The magnetization curve of the spin-(1, ½, 1) Heisenberg trimerized chain

Each cell n ∈ ℤ has spins aₙ, bₙ and cₙ of lengths 1, ½ and 1 (ħ = 1), and

H = H₀ − h Sᶻ_total, with H₀ = Σₙ [aₙ·bₙ + bₙ·cₙ + 0.5 cₙ·aₙ₊₁].

Bound M, the ground state's Sᶻ per cell, for h ≥ 0.

Bounds on energies, M and h are rounded outwards (lower ones down, upper ones up). Widths come from the printed bounds.

Let e(h) be the ground-state energy per cell. At h = 2.25, the translates of

K = 0.25 a₁·b₁ + 0.75 a₂·b₂ + b₁·c₁ + 0.5 c₁·a₂ − 0.25 aᶻ₁ − 2 aᶻ₂ − 1.25 bᶻ₁ − bᶻ₂ − 2.25 cᶻ₁

add up to H. The lowest sectors of K begin at −4.235 for total Sᶻ = 1 (22 states), −4.528 for 2 (13), −4.533 for 3 (5) and −4.125 for 4 (1). So e(2.25) ≥ −4.533.

Below, L ≤ e comes in the same way from clusters of up to eight spins, with optimized weights. These are separate certificates, which are not printed, and L(2.25) = −4.5163 improves on the bound from K. A matrix-product state with ⟨H₀⟩ ≤ ε and magnetization m (both rounded safely) gives e ≤ U = ε − hm, rounded up. Reversing all spins shows that M ≥ 0 for h > 0. A ground state at h is a trial state at h′, so (h′ − h)M ≤ U(h) − L(h′), and the best h′ on each side gives the last column. A cluster certificate proves M = 2.5 for h > 2.781.

h | ε | m | U | L | proved M
0 | −2.1915 | 0 | −2.1915 | −2.226 | within ±0.21
0.25 | −2.1707 | 0.1486 | −2.2078 | −2.244 | 0 to 0.41
0.5 | −2.0604 | 0.4335 | −2.2771 | −2.309 | 0.13 to 0.70
0.75 | −1.8548 | 0.7538 | −2.4201 | −2.451 | 0.44 to 1.06
1 | −1.4771 | 1.1847 | −2.6618 | −2.685 | 0.84 to 1.45
1.25 | −1.1399 | 1.5 | −3.0149 | −3.0232 | 1.31 to 1.51
1.5 | −1.1399 | 1.5 | −3.3899 | −3.3934 | 1.466 to 1.502
1.75 | −1.1399 | 1.5 | −3.7649 | −3.7666 | 1.486 to 1.503
2 | −1.1399 | 1.5 | −4.1399 | −4.1411 | 1.493 to 1.506
2.25 | −1.1399 | 1.5 | −4.5149 | −4.5163 | 1.496 to 1.537
2.5 | −0.7477 | 1.6578 | −4.8922 | −4.8991 | 1.50 to 1.98
2.75 | 0.8448 | 2.2635 | −5.3798 | −5.386 | 1.92 to 2.49
3 | 1.5 | 2.5 | −6 | −6 | 2.5

The trial energy −1.1399 − 1.5h exceeds L(1.25) by at most 0.0083 and L(2.25) by at most 0.0014, so 1.5 − 0.0083/(h − 1.25) ≤ M ≤ 1.5 + 0.0014/(2.25 − h) in between. For 1.5 ≤ h ≤ 2, this keeps M within 1.466 to 1.506, where 3/2 is 3/5 of saturation. The trial state at h = 1.25 has, averaged over n, ⟨aᶻₙ⟩ = 0.851, ⟨bᶻₙ⟩ = −0.202, ⟨cᶻₙ⟩ = 0.851, ⟨aₙ·bₙ⟩ = −0.719, ⟨bₙ·cₙ⟩ = −0.719 and ⟨cₙ·aₙ₊₁⟩ = 0.594.

At h = 1.75, the rows 1.5 and 2.25 give (−3.3934 + 3.7649)/0.25 ≤ M ≤ (−3.7649 + 4.5163)/0.5. That interval depends on the cluster (a run of sites in the order a₁, b₁, c₁, a₂, …) as follows. The row a₁…b₂ beats the −4.533 of K on the same cluster, because K has simple weights in place of the optimal ones.

best of up to three clusters of each length, by the sum of both L | L(1.5) | L(2.25) | M(1.75) | width, as a part of saturation | time
a₁…a₂ | −3.42 | −4.583 | 1.37 to 1.64 | 11% | 0.07 s
a₁…b₂ | −3.417 | −4.5246 | 1.39 to 1.52 | 5.2% | 0.1 s
b₁…a₃ | −3.4 | −4.524 | 1.459 to 1.519 | 2.4% | 0.2 s
a₁…a₃ | −3.3934 | −4.5194 | 1.486 to 1.509 | 0.92% | 0.5 s
first table (up to 8 spins) | −3.3934 | −4.5163 | 1.486 to 1.503 | 0.68% | 1 s

The rounded table can't prove an exactly flat plateau, but it limits how wide one can be. A state of magnetization M has ⟨H₀⟩ ≥ L + hM for every row of the first table. To be a ground state it must lie at or below every trial energy, which is possible only between the fields listed here for chosen values of M.

M | ⟨H₀⟩ ≥ | lowest h | highest h
1/2 | −2.059 | (−2.059 + 2.1707)/(0.5 − 0.1486) ≥ 0.31 | (−1.8548 + 2.059)/(0.7538 − 0.5) ≤ 0.81
3/2 | −1.1411 | (−1.1411 + 1.4771)/(1.5 − 1.1847) ≥ 1.06 | (−0.7477 + 1.1411)/(1.6578 − 1.5) ≤ 2.50